Bounds on the spin states of a linear bridge between two e_g² ions

The cluster has five orbitals and six electrons, with model parameters in eV:
- ions A and B: orbitals z² and x²−y² at ε = −8; U = 6, J = 1
- ligand L: orbital z at ε = 0; no interaction
Each atom has Σ εᵢnᵢ + U Σ nᵢ↑nᵢ↓, plus Kanamori's (U − 5J/2)nᵢnⱼ − 2J Sᵢ·Sⱼ + J(c†ᵢ↑c†ᵢ↓cⱼ↓cⱼ↑ + h.c.) for each pair of its orbitals. The hopping −t Σσ (c†ᵢσ cⱼσ + h.c.) has t = 0.8 for A(z²)–L(z) and B(z²)–L(z).

E(S) is this finite model's lowest energy with total spin S, measured from −26 eV, the rounded minimum without hopping. Which spin is lowest, and how much of the Hilbert space does a proof need?

Bounds are rounded outwards (lower ones down, upper ones up, after a tiny safety margin that can shift even round values). Unless stated otherwise, differences and percentages come from the printed numbers, and those marked ≤ are rounded up.

Write n(s) for an atom with n electrons and spin s. The atomic multiplets used below are
- A and B: 1(1/2) at −8; 2(1) at −13; 2(0) at −11; 3(1/2) at −11
- L: 0 for any filling

Sort the states of spin S into classes by the multiplet on each atom, merging classes that differ by a symmetry of the bond pattern. If a state's parts have lengths xₖ, then ⟨H⟩ ≥ Σ fₖxₖ² − 2Σ τₖₗxₖxₗ, where fₖ is class k's atomic energy and τₖₗ, for l < k, is the norm of the hopping between two classes. So this comparison matrix's lowest eigenvalue bounds E(S) from below. H also conserves the parity of the electron count in each of {A(z²), L(z), B(z²)}, A(x²−y²) and B(x²−y²), so each parity sector can have its own matrix, and E(S) is at least the least of their bounds. Numerically a lowest state lies in (even, odd, odd) for S = 0, 1 and 2. There the matrix has six classes for S = 0, six classes for S = 1 and two classes for S = 2.

class | A L B | f | τ to earlier rows, S = 0 | τ to earlier rows, S = 1 | τ to earlier rows, S = 2 | x² at the bound, S = 0 | true weight
1 | 2(1) 2(0) 2(1) | 0 | – | – | – | 0.747 | 0.747
2 | 2(1) 2(0) 2(0) | 2 | no such state | – | no such state | – | –
3 | 3(1/2) 1(1/2) 2(1) | 2 | 1.13 to 1 | 1.13 to 1, 0.800 to 2 | 1.13 to 1 | 0.226 | 0.226
4 | 2(0) 2(0) 2(0) | 4 | – | no such state | no such state | 0.00008 | 0.00008
5 | 3(1/2) 0(0) 3(1/2) | 4 | 1.39 to 3 | 1.39 to 3 | no such state | 0.022 | 0.022
6 | 3(1/2) 1(1/2) 2(0) | 4 | 1.13 to 4, 0.800 to 5 | 0.800 to 2, 0.800 to 5 | no such state | 0.001 | 0.001
7 | 3(1/2) 2(0) 1(1/2) | 7 | 0.980 to 3, 0.566 to 6 | 0.980 to 3, 0.566 to 6 | no such state | 0.004 | 0.004

With their entries unrounded, the matrices' lowest eigenvalues are at least −0.6222, −0.6918 and −0.5100. Next, keep all states below a cut in f. Alone they give an upper bound. Keeping their coupling to the rest, whose own block is replaced by floors from its comparison matrix, gives a lower bound. For S = 0 the cuts keep 1, 5, 21 and 42 of 50 states. The last row is a verified diagonalization, and the others took 0.1 s in all.

method | E(0) | E(1) | E(2)
classes by charge alone | ≥ −1.106 | ≥ −0.925 | ≥ −0.510
classes by multiplet | ≥ −0.627 | ≥ −0.785 | ≥ −0.510
classes by multiplet and parity | ≥ −0.623 | ≥ −0.692 | ≥ −0.510
cut at 1 eV | [−0.623, 0.001] | [−0.692, 0.001] | [−0.510, 0.001]
cut at 3 eV | [−0.623, −0.509] | [−0.592, −0.509] | [−0.510, −0.509]
cut at 6 eV | [−0.623, −0.592] | [−0.590, −0.567] | [−0.510, −0.509]
cut at 10 eV | [−0.623, −0.622] | [−0.590, −0.589] | [−0.510, −0.509]
all states | [−0.6222, −0.6221] | [−0.5893, −0.5892] | [−0.5100, −0.5099]

For S = 0 the multiplet bound in the sector shown is tight to 10⁻⁶ eV before rounding. The ground state is a singlet, and the triplet is 32.8 to 33.0 meV higher. Given its upper bound, the rows down to the cut at 3 eV already exclude the other spins shown. Comparing the bounds by multiplet and parity with each other would wrongly favour S = 1. Successive intervals from S = 0 are in the ratio 1 : 2.41, where a Heisenberg coupling gives 1 : 2 and pure double exchange gives equal ones.

With every hopping scaled, the bound by multiplet and parity and a numerical eigenvector give these brackets.

factor | E(0) | E(1) | E(2) | width/|E(0)|
0.25 | [−0.03997, −0.03996] | [−0.04037, −0.03972] | [−0.03924, −0.03923] | ≤0.03%
0.5 | [−0.15932, −0.15931] | [−0.1653, −0.1558] | [−0.14892, −0.14891] | ≤0.01%
1.5 | [−1.32696, −1.32695] | [−1.533, −1.248] | [−0.96978, −0.96977] | ≤0.01%
2 | [−2.18880, −2.18879] | [−2.547, −2.083] | [−1.47387, −1.47386] | ≤0.01%